Diffusion coefficient of a lattice gas whose particles have two internal states

Each site of an infinite chain is empty (0) or holds one particle, in state X or Y. Strings of adjacent sites change at these rates, which add where two rules make the same change:
X0 ⇌ 0X: 4 both ways
X0 ⇌ Y0: 2 both ways
0X ⇌ 0Y: 2 both ways
In equilibrium the sites are independent, and 0, X, Y have probabilities 1/3, 1/3, 1/3. Particles are conserved, so there is no gap: if nothing else is conserved, hydrodynamics predicts that a wave of small wave number k relaxes at the rate Dk². Bound the Green–Kubo coefficient D.

Bounds are rounded outwards (lower ones down, upper ones up). Percentages come from the printed bounds, and the one after “at least” is rounded down.

The density is 2/3, and the particle number's variance per site is χ = 2/9. By the Varadhan–Spohn formula, Dχ is the infimum of ΣPc(d + δG)². The sum is over the forward moves, of probability P, rate c and particle displacement d, and δG is the change in any weighted count G of local patterns. G = 0 gives Dχ ≤ (1/9)(4) = 4/9, so D ≤ 2.

Upper bounds. Let N count a pattern, with * for any site. Scaling one count optimally removes b²/A, where b = ΣPc·d·δG and A = ΣPc·δG². For G = N(XY) − N(YX), the flux Pc splits by (d, δG), apart from (0, 0), as (0, −1): 4/27, (0, 1): 4/27, (1, 0): 16/81, (1, 1): 16/81, (1, 2): 4/81. The distinct gains from a pattern of up to 3 sites that contains no 0, alone or less its mirror image:
G | b | A | D ≤
N(XY) | 4/27 | 8/27 | 1.667
N(XXY) | 4/81 | 8/81 | 1.889
N(XY) − N(YX) | 8/27 | 56/81 | 1.429
N(XXY) − N(YXX) | 8/81 | 152/729 | 1.790
Together, N(XY) − N(YX) and N(X*Y) − N(Y*X) have A = [[56,−16], [−16,48]]/81 and b = (8/27, 0). The weights −A⁻¹b = (−9/19, −3/19) remove b·A⁻¹b, and give D ≤ 1.369.

Lower bounds. Take other reversible rates a, of either sign, on the same moves, such that forward minus backward rates in a window equal h(window less its last site) − h(window less its first). Then ΣPa·δG = 0 for every G, and Cauchy–Schwarz gives Dχ ≥ (ΣPad)²/Σ(Pa²/c).
With each rule padded to 2 sites, take a = 2 for X0→0X (c = 4), −1 for X0→Y0 (c = 2), 1 for 0X→0Y (c = 2). Here c counts only the rules as padded. Then h = [X] + [Y], where brackets test a pattern. So Dχ ≥ (2/9)²/(2/9), and D ≥ 1.
With each rule padded to 4 sites, take a = 18 for 0X00→00X0 (c = 4), 14 for 0X0X→00XX (c = 4), 14 for 0X0Y→00XY (c = 4), 14 for XX00→X0X0 (c = 4), 10 for XX0X→X0XX (c = 4), 10 for XX0Y→X0XY (c = 4), 14 for YX00→Y0X0 (c = 4), 10 for YX0X→Y0XX (c = 4), 10 for YX0Y→Y0XY (c = 4), −1 for 0X00→0Y00 (c = 2), 1 for 0X0X→0Y0X (c = 2), 1 for 0X0Y→0Y0Y (c = 2), −7 for XX00→XY00 (c = 2), −5 for XX0X→XY0X (c = 2), −5 for XX0Y→XY0Y (c = 2), −7 for YX00→YY00 (c = 2), −5 for YX0X→YY0X (c = 2), −5 for YX0Y→YY0Y (c = 2), 1 for 00X0→00Y0 (c = 2), 7 for 00XX→00YX (c = 2), 7 for 00XY→00YY (c = 2), −1 for X0X0→X0Y0 (c = 2), 5 for X0XX→X0YX (c = 2), 5 for X0XY→X0YY (c = 2), −1 for Y0X0→Y0Y0 (c = 2), 5 for Y0XX→Y0YX (c = 2), 5 for Y0XY→Y0YY (c = 2). Here c counts only the rules as padded. Then h = 17[*X*] − 10[*XX] − 10[*XY] + [*Y*] + 6[*YX] + 6[*YY] + 2[X*X] + 2[X*Y] − 10[XX*] + 8[XXX] + 8[XXY] + 6[XY*] − 8[XYX] − 8[XYY] + 2[Y*X] + 2[Y*Y] − 10[YX*] + 8[YXX] + 8[YXY] + 6[YY*] − 8[YYX] − 8[YYY]. So Dχ ≥ (38/27)²/(578/81), and D ≥ 361/289.

Optimizing over all patterns, or all such rates, within a window:
sites | independent choices of a | D ≥ | D ≤ | seconds
2 | 1 | 1.000 | 1.429 | <0.01
3 | 1 | 1.000 | 1.357 | <0.01
4 | 4 | 1.2499 | 1.340 | 0.02
5 | 8 | 1.251 | 1.334 | 0.3
6 | 29 | 1.295 | – | 0.4

So 1.295 ≤ D ≤ 1.334, a width of 2.9% of the upper bound. The uncorrelated estimate G = 0 is too high by at least 49%. With the same rates at other densities (a on 5 sites, G on 4):
density | bound from G = 0 | D ≥ | D ≤
2/11 | 2.000 | 1.753 | 1.800
2/5 | 2.000 | 1.503 | 1.581
6/7 | 2.000 | 1.100 | 1.179
18/19 | 2.000 | 1.035 | 1.104